Testing 13 moments of four fermion modes

The c are fermion operators, and n = c†c. Does any state have these means?
  (a) ⟨n₁⟩ = 0.26, ⟨n₂⟩ = 0.68, ⟨n₃⟩ = 0.16, ⟨n₄⟩ = 0.7, ⟨n₁n₄⟩ = 0.16, ⟨n₂n₃⟩ = 0, ⟨n₂n₄⟩ = 0.24, ⟨c†₂c₃⟩ = −0.28, ⟨c†₂c₄⟩ = −0.22, ⟨c†₃c₄⟩ = 0.04, ⟨n₂c†₁c₄⟩ = −0.06, ⟨n₂c†₃c₄⟩ = −0.1, ⟨c†₁c†₂c₄c₃⟩ = −0.1
  (b) ⟨n₁⟩ = 0.6, ⟨n₂⟩ = 0.5, ⟨n₃⟩ = 0.4, ⟨n₄⟩ = 0.5, ⟨n₁n₄⟩ = 0.1, ⟨n₂n₃⟩ = 0, ⟨n₂n₄⟩ = 0.4, ⟨c†₂c₃⟩ = 0.2, ⟨c†₂c₄⟩ = 0.1, ⟨c†₃c₄⟩ = 0.2, ⟨n₂c†₁c₄⟩ = −0.2, ⟨n₂c†₃c₄⟩ = 0, ⟨c†₁c†₂c₄c₃⟩ = 0
  (c) ⟨n₁⟩ = 0.68, ⟨n₂⟩ = 0.8, ⟨n₃⟩ = 0.32, ⟨n₄⟩ = 0.2, ⟨n₁n₄⟩ = 0.04, ⟨n₂n₃⟩ = 0.16, ⟨n₂n₄⟩ = 0, ⟨c†₂c₃⟩ = −0.2, ⟨c†₂c₄⟩ = 0.32, ⟨c†₃c₄⟩ = 0, ⟨n₂c†₁c₄⟩ = 0, ⟨n₂c†₃c₄⟩ = 0, ⟨c†₁c†₂c₄c₃⟩ = 0.32
  (d) ⟨n₁⟩ = 0.96, ⟨n₂⟩ = 0.64, ⟨n₃⟩ = 0.2, ⟨n₄⟩ = 0.2, ⟨n₁n₄⟩ = 0.16, ⟨n₂n₃⟩ = 0, ⟨n₂n₄⟩ = 0, ⟨c†₂c₃⟩ = −0.12, ⟨c†₂c₄⟩ = 0.32, ⟨c†₃c₄⟩ = −0.16, ⟨n₂c†₁c₄⟩ = 0.2, ⟨n₂c†₃c₄⟩ = 0, ⟨c†₁c†₂c₄c₃⟩ = 0.04

(a) For A = x₁·n₂ + x₂·c†₂c₃ + x₃·c†₂c₄ + x₄·c†₄c₁ with real x, every state has ⟨A†A⟩ = xᵀMx ≥ 0 (the G condition). Here Mᵢⱼ is the real part of ⟨Oᵢ†Oⱼ⟩, for the operators O in A. The given means are real, so the adjoint of each operator has the same mean:
  M₁₁ = ⟨n₂⟩; M₁₂ = ⟨c†₂c₃⟩; M₁₃ = ⟨c†₂c₄⟩; M₁₄ = ⟨n₂c†₁c₄⟩
  M₂₂ = ⟨n₃⟩ − ⟨n₂n₃⟩; M₂₃ = ⟨c†₃c₄⟩ − ⟨n₂c†₃c₄⟩; M₂₄ = −⟨c†₁c†₂c₄c₃⟩
  M₃₃ = ⟨n₄⟩ − ⟨n₂n₄⟩; M₃₄ = 0
  M₄₄ = ⟨n₁⟩ − ⟨n₁n₄⟩
With the given numbers, M = [[0.68, −0.28, −0.22, −0.06], [−0.28, 0.16, 0.14, 0.1], [−0.22, 0.14, 0.46, 0], [−0.06, 0.1, 0, 0.1]]. No principal 2 × 2 minor is negative. Completing squares,
  50xᵀMx = (1/5)(−3x₁ + 5x₂ + 5x₄)² + (1/3)(−11x₁ + 3x₂ + 7x₃)² + (4/15)(11x₁ + 5x₃)² − (202/5)x₁².

The squared forms are independent, so a negative coefficient makes xᵀMx negative for some x, and no state has these means. For example, A = n₂ + 3c†₂c₃ − 2c†₄c₁ demands 4⟨n₁⟩ + ⟨n₂⟩ + 9⟨n₃⟩ + 6⟨c†₂c₃⟩ − 4⟨n₁n₄⟩ − 9⟨n₂n₃⟩ − 4⟨n₂c†₁c₄⟩ + 12⟨c†₁c†₂c₄c₃⟩ ≥ 0, but 4·0.26 + 0.68 + 9·0.16 + 6·(−0.28) − 4·0.16 − 4·(−0.06) + 12·(−0.1) = −0.12.

(b) With the given numbers, M = [[0.5, 0.2, 0.1, −0.2], [0.2, 0.4, 0.2, 0], [0.1, 0.2, 0.1, 0], [−0.2, 0, 0, 0.5]]. Completing squares,
  10xᵀMx = (1/5)(−2x₁ + 5x₄)² + (x₁ + 2x₂ + x₃)² + (16/5)x₁².

No square has a negative coefficient, which proves nothing by itself. But the means are those of |1100⟩ + 2|1010⟩ + |1001⟩ + 2|0101⟩ (created in the order of the modes), of squared norm 10.

(c) With the given numbers, M = [[0.8, −0.2, 0.32, 0], [−0.2, 0.16, 0, −0.32], [0.32, 0, 0.2, 0], [0, −0.32, 0, 0.64]]. Completing squares,
  25xᵀMx = 4(−x₂ + 2x₄)² + (1/5)(8x₁ + 5x₃)² + (1/180)(36x₁ − 25x₂)² − (125/36)x₂².

No state has these means: A = n₂ + 2c†₂c₃ − c†₂c₄ + c†₄c₁ demands ⟨n₁⟩ + ⟨n₂⟩ + 4⟨n₃⟩ + ⟨n₄⟩ + 4⟨c†₂c₃⟩ − 2⟨c†₂c₄⟩ − 4⟨c†₃c₄⟩ − ⟨n₁n₄⟩ − 4⟨n₂n₃⟩ − ⟨n₂n₄⟩ + 2⟨n₂c†₁c₄⟩ + 4⟨n₂c†₃c₄⟩ − 4⟨c†₁c†₂c₄c₃⟩ ≥ 0, but 0.68 + 0.8 + 4·0.32 + 0.2 + 4·(−0.2) − 2·0.32 − 0.04 − 4·0.16 − 4·0.32 = −0.44.

(d) With the given numbers, M = [[0.64, −0.12, 0.32, 0.2], [−0.12, 0.2, −0.16, −0.04], [0.32, −0.16, 0.2, 0], [0.2, −0.04, 0, 0.8]]. Completing squares,
  25xᵀMx = (1/5)(8x₁ − 4x₂ + 5x₃)² + (1/45)(17x₁ + 9x₂ − 5x₄)² + (1/1575)(62x₁ + 175x₄)² − (991/175)x₁².

No state has these means: A = n₂ − c†₂c₃ − 2c†₂c₄ demands ⟨n₂⟩ + ⟨n₃⟩ + 4⟨n₄⟩ − 2⟨c†₂c₃⟩ − 4⟨c†₂c₄⟩ + 4⟨c†₃c₄⟩ − ⟨n₂n₃⟩ − 4⟨n₂n₄⟩ − 4⟨n₂c†₃c₄⟩ ≥ 0, but 0.64 + 0.2 + 4·0.2 − 2·(−0.12) − 4·0.32 + 4·(−0.16) = −0.04.